H₄³⁺ as an irregular planar cluster: a lower bound from the local energy of a combination of Slater functions

An electron moves around these fixed nuclei, with positions (x, y, z) in bohr:
  1: charge 1 at (−2.2, −0.2, 0)
  2: charge 1 at (−0.4, 0, 0)
  3: charge 1 at (1, 1, 0)
  4: charge 1 at (1.6, −0.9, 0)
E is the ground-state energy. In atomic units, without the constant repulsion between the nuclei, H = −∇²/2 + V, where V is the sum over the nuclei of −(charge)/(distance from the nucleus). Write Δ for ∇².
A variational calculation with many Gaussians gives E ≈ −2.1359 (computed). The task is to prove a lower bound without a basis set.

Terms that are alike share a coefficient, and are written as sums:
  Σ is over all the nuclei
  Σ_A is over nucleus 1
  Σ_D is over nucleus 4
  Σ_K is over the pair (2, 3), 1.7 apart
  Σ_L is over the pair (1, 2), 1.8 apart
  Σ_N is over the pair (2, 4), 2.2 apart
  Σ_T is over the triple (2, 3, 4)
Inside a sum, a, b and d are the electron's distances from the first, second and third nucleus. So |∇a| = 1 and Δa = 2/a, and c = ∇a·∇b is the cosine of the angle between the directions to the two nuclei. Also r² = x² + y² + z².

For a positive function P, which may have cusps but no kink across a surface, the local energy of φ = P is
  W = Hφ/φ = V − ΔP/(2P).
For any state ψ, integration by parts gives ⟨ψ|H − W|ψ⟩ = ∫|∇ψ − ψ∇φ/φ|²/2 ≥ 0, so E ≥ inf W (Barta's inequality). If P is a linear combination of fixed functions, W ≥ a given bound is one linear constraint on the coefficients for each point, so the best bound comes from linear programs, and needs no integrals. Only a few constraints are active. Adding a multiple of f to P changes W at the rate ((V − W)f − Δf/2)/P. The sum of these rates, weighted by the active constraints' Lagrange multipliers, is the rate at which the best bound starts to change, so it gives the coefficient's sign. The exception is an f that outgrows P far away, as a negative coefficient would then make P negative. Limits are for ε → 0⁺. Where W diverges, the constraint is that its leading coefficient is not negative, and the rates are those of that coefficient. The rates use the printed coefficients. Multipliers and optimized values are only computed. The multipliers add up to 1, apart from those where W diverges, and negligible ones are left out. “Proved” means that P > 0 and W ≥ the bound were verified for all configurations by interval arithmetic on boxes, with 1/r as a coordinate far away, and with each pole bounded through its coefficient. Proved bounds are rounded down, and the gaps and their percentages come from the bounds and E as printed.

Far away, W tends to −k²/2 if P falls off as exp(−kr), so the bound can only approach E if k ≤ √(−2E) ≈ 2.07. Start with equal orbitals on all the nuclei, P = Σ(exp(−1.9a)). At a nucleus, W has a pole with coefficient 1.9/P minus the charge. For one nucleus of each kind:
  nucleus 1: P ≈ 1.034, coefficient 0.838
  nucleus 2: P ≈ 1.086, coefficient 0.750
  nucleus 3: P ≈ 1.062, coefficient 0.789
  nucleus 4: P ≈ 1.039, coefficient 0.829
No pole is negative, and E ≥ −3.12 is proved, which leaves a gap of 0.98 to the computed E. W is lowest at (0.7, −0.1, 0), 1.1 from nuclei 2 and 3, which is constraint (1).

Each new term comes from a scan of simple ones, with exponents and constants sized from the variational calculation. Every candidate in turn is added, with all the coefficients roughly optimized, and is set aside if that fails or makes them very large. One of the rest is picked by how close its bound comes to the computed E, with a penalty for a long formula. The other candidates shown are sampled afterwards, favouring those that gain, but leaving out any that beat it or nearly tie. Pairs of the candidates shown are tried too, though some may be skipped. A pair is kept only if it looks clearly better than those tried that include the term picked and have no tiny coefficient. The search also tries dropping a term that it added earlier. These tries are reported only when they are adopted.

Round 1. About 170 candidates are tried for a term βf, including these:
  f = Σ_T(exp(−0.64a − 0.64b − 0.64d)).
  f = y² exp(−3√(1 + r²)), Δf = (2 + 9r²y²/(1 + r²) + 3r²y²/((1 + r²)√(1 + r²)) − 21y²/√(1 + r²)) exp(−3√(1 + r²)).
  f = Σ_L(ab exp(−1.5a − 1.5b)), Δf = Σ_L((2a/b + 2b/a − 6a − 6b + 2c + 4.5ab − 3ac − 3bc + 4.5abc) exp(−1.5a − 1.5b)).
  f = exp(−1.9√(3 + r²)), Δf = (3.61r²/(3 + r²) + 1.9r²/((3 + r²)√(3 + r²)) − 5.7/√(3 + r²)) exp(−1.9√(3 + r²)).
With all the coefficients optimized again:
  f | rate at (1) | best β | bound
  Σ_T(exp(−0.64a − 0.64b − 0.64d)) | 0.58 | 0.90 | −2.72
  y² exp(−3√(1 + r²)) | −0.069 | −0.88 | −3.06
  Σ_L(ab exp(−1.5a − 1.5b)) | 0.00086 | no gain (meaning under about 1% of what is left to gain)
  exp(−1.9√(3 + r²)) | 0.11 | 22 | −2.63
Keep exp(−1.9√(3 + r²)), so that P = Σ(exp(−1.9a)) + β exp(−1.9√(3 + r²)).
With β = 20, E ≥ −2.65 is proved, which leaves a gap of 0.51.

Round 2. About 160 candidates are tried for a term γf, including these:
  f = Σ_N(exp(−0.38a − 1.52b)), Δf = Σ_N((−0.76/a − 3.04/b + 0.1444(17 + 8c)) exp(−0.38a − 1.52b)).
  f = Σ_L((b² − a²) exp(−3b)), Δf = Σ_L((6a²/b − 18b − 9a² + 12ac + 9b²) exp(−3b)).
  f = x² exp(−3√(3 + r²)), Δf = (2 + 9r²x²/(3 + r²) + 3r²x²/((3 + r²)√(3 + r²)) − 21x²/√(3 + r²)) exp(−3√(3 + r²)).
  f = Σ_K(ab exp(−0.95a − 0.95b)), Δf = Σ_K((2a/b + 2b/a − 1.9a(2 + c) − 1.9b(2 + c) + 2c + 1.805ab(1 + c)) exp(−0.95a − 0.95b)). It outgrows P far away, so γ ≥ 0.
  f = x² exp(−3√(1 + r²)), Δf = (2 + 9r²x²/(1 + r²) + 3r²x²/((1 + r²)√(1 + r²)) − 21x²/√(1 + r²)) exp(−3√(1 + r²)).
  f = y² exp(−3√(3 + r²)), Δf = (2 + 9r²y²/(3 + r²) + 3r²y²/((3 + r²)√(3 + r²)) − 21y²/√(3 + r²)) exp(−3√(3 + r²)).
  f = Σ_N(exp(−1.9b)/(1 + a)), Δf = Σ_N((−3.8/(b(1 + a)) + 3.61/(1 + a) − 2/(a(1 + a)²) + 3.8c/(1 + a)² + 2/(1 + a)³) exp(−1.9b)).
With all the coefficients optimized again:
  f | best γ | bound
  Σ_N(exp(−0.38a − 1.52b)) | 0.61 | −2.61
  Σ_L((b² − a²) exp(−3b)) | −0.042 | −2.62
  x² exp(−3√(3 + r²)) | 24 | −2.50
  Σ_K(ab exp(−0.95a − 0.95b)) | 0.46 | −2.61
  x² exp(−3√(1 + r²)) | 5.6 | −2.52
  y² exp(−3√(3 + r²)) | −33 | −2.58
  Σ_N(exp(−1.9b)/(1 + a)) | no gain
Keep x² exp(−3√(3 + r²)), so that P = Σ(exp(−1.9a)) + β exp(−1.9√(3 + r²)) + γx² exp(−3√(3 + r²)).
With γ = 30 and β = 18, E ≥ −2.51 is proved, which leaves a gap of 0.37.
At the optimum, the active constraint is:
  (1) (0.55, 0.67, 0), 0.56 from nucleus 3: multiplier 1

Round 3. About 160 candidates are tried for a term δf, including these:
  f = Σ_N((a + b)² exp(−0.95a − 0.95b)), Δf = Σ_N((4(a + b)/a − 1.9(a + b)²/a + 4(a + b)/b − 1.9(a + b)²/b + 4(1 + c) − 7.6(1 + c)(a + b) + 1.805(1 + c)(a + b)²) exp(−0.95a − 0.95b)). It outgrows P far away, so δ ≥ 0.
  f = Σ_K((a² − b²) exp(−3a)), Δf = Σ_K((−18a + 6b²/a + 9a² − 9b² + 12bc) exp(−3a)).
  f = Σ_T(exp(−0.64a − 0.64b − 0.64d)).
  f = Σ_D(a³ exp(−1.9a)), Δf = Σ_D((12a − 15.2a² + 3.61a³) exp(−1.9a)). It outgrows P far away, so δ ≥ 0.
  f = Σ_K(exp(−0.95a − 0.95b)), Δf = Σ_K((−1.9/a − 1.9/b + 1.805(1 + c)) exp(−0.95a − 0.95b)).
With all the coefficients optimized again:
  f | rate at (1) | best δ | bound
  Σ_N((a + b)² exp(−0.95a − 0.95b)) | −0.26 | no gain
  Σ_K((a² − b²) exp(−3a)) | 0.23 | 0.034 | −2.49
  Σ_T(exp(−0.64a − 0.64b − 0.64d)) | 0.083 | 3.9 | −2.40
  Σ_D(a³ exp(−1.9a)) | −0.094 | no gain
  Σ_K(exp(−0.95a − 0.95b)) | 0.30 | 1.2 | −2.37
Keep Σ_K(exp(−0.95a − 0.95b)), so that P = Σ(exp(−1.9a)) + β exp(−1.9√(3 + r²)) + γx² exp(−3√(3 + r²)) + δ Σ_K(exp(−0.95a − 0.95b)).
With δ = 1, γ = 50 and β = 14, E ≥ −2.38 is proved, which leaves a gap of 0.24.
At the optimum, the active constraints are:
  (1) (1.7, 0, 0), 0.91 from nucleus 4: multiplier 0.53
  (2) (−0.03, −0.26, 0), 0.45 from nucleus 2: multiplier 0.47

Round 4. So far k = 1.9. Try other values in P = Σ(exp(−ka)) + β exp(−k√(3 + r²)) + γx² exp(−3√(3 + r²)) + δ Σ_K(exp(−0.5ka − 0.5kb)), optimizing the coefficients for each:
  k = 1.4: −2.500
  k = 1.6: −2.430
  k = 1.7: −2.404
  k = 1.9: −2.371
  k = 2: −2.418
So k stays at 1.9.

Round 5. About 160 candidates are tried for a term ηf, including these:
  f = Σ_N(exp(−0.38a − 1.52b)).
  f = x² exp(−3√(1 + r²)).
  f = Σ_A(exp(−3a)), Δf = Σ_A((9 − 6/a) exp(−3a)).
  f = Σ_N(exp(−1.9a − 0.95b)), Δf = Σ_N((−3.8/a − 1.9/b + 0.9025(5 + 4c)) exp(−1.9a − 0.95b)).
With all the coefficients optimized again:
  f | rates at (1), (2) | weighted sum | best η | bound
  Σ_N(exp(−0.38a − 1.52b)) | 0.057, −0.023 | 0.019 | 0.31 | −2.369
  x² exp(−3√(1 + r²)) | 0.011, −0.038 | −0.012 | −5.8 | −2.313
  Σ_A(exp(−3a)) | −0.000057, −0.0059 | −0.0028 | no gain
  Σ_N(exp(−1.9a − 0.95b)) | −0.011, 0.19 | 0.083 | 1.0 | −2.322
Keep x² exp(−3√(1 + r²)), so that P = Σ(exp(−1.9a)) + β exp(−1.9√(3 + r²)) + γx² exp(−3√(3 + r²)) + δ Σ_K(exp(−0.95a − 0.95b)) + ηx² exp(−3√(1 + r²)).
With η = −5.8, δ = 1.1, γ = 85 and β = 14.3, E ≥ −2.314 is proved, which leaves a gap of 0.18.

In all, P = Σ(exp(−1.9a)) + 14.3 exp(−1.9√(3 + r²)) + 85x² exp(−3√(3 + r²)) + 1.1 Σ_K(exp(−0.95a − 0.95b)) − 5.8x² exp(−3√(1 + r²))
gives E ≥ −2.314. The gap is 8.3% of the binding energy, −E.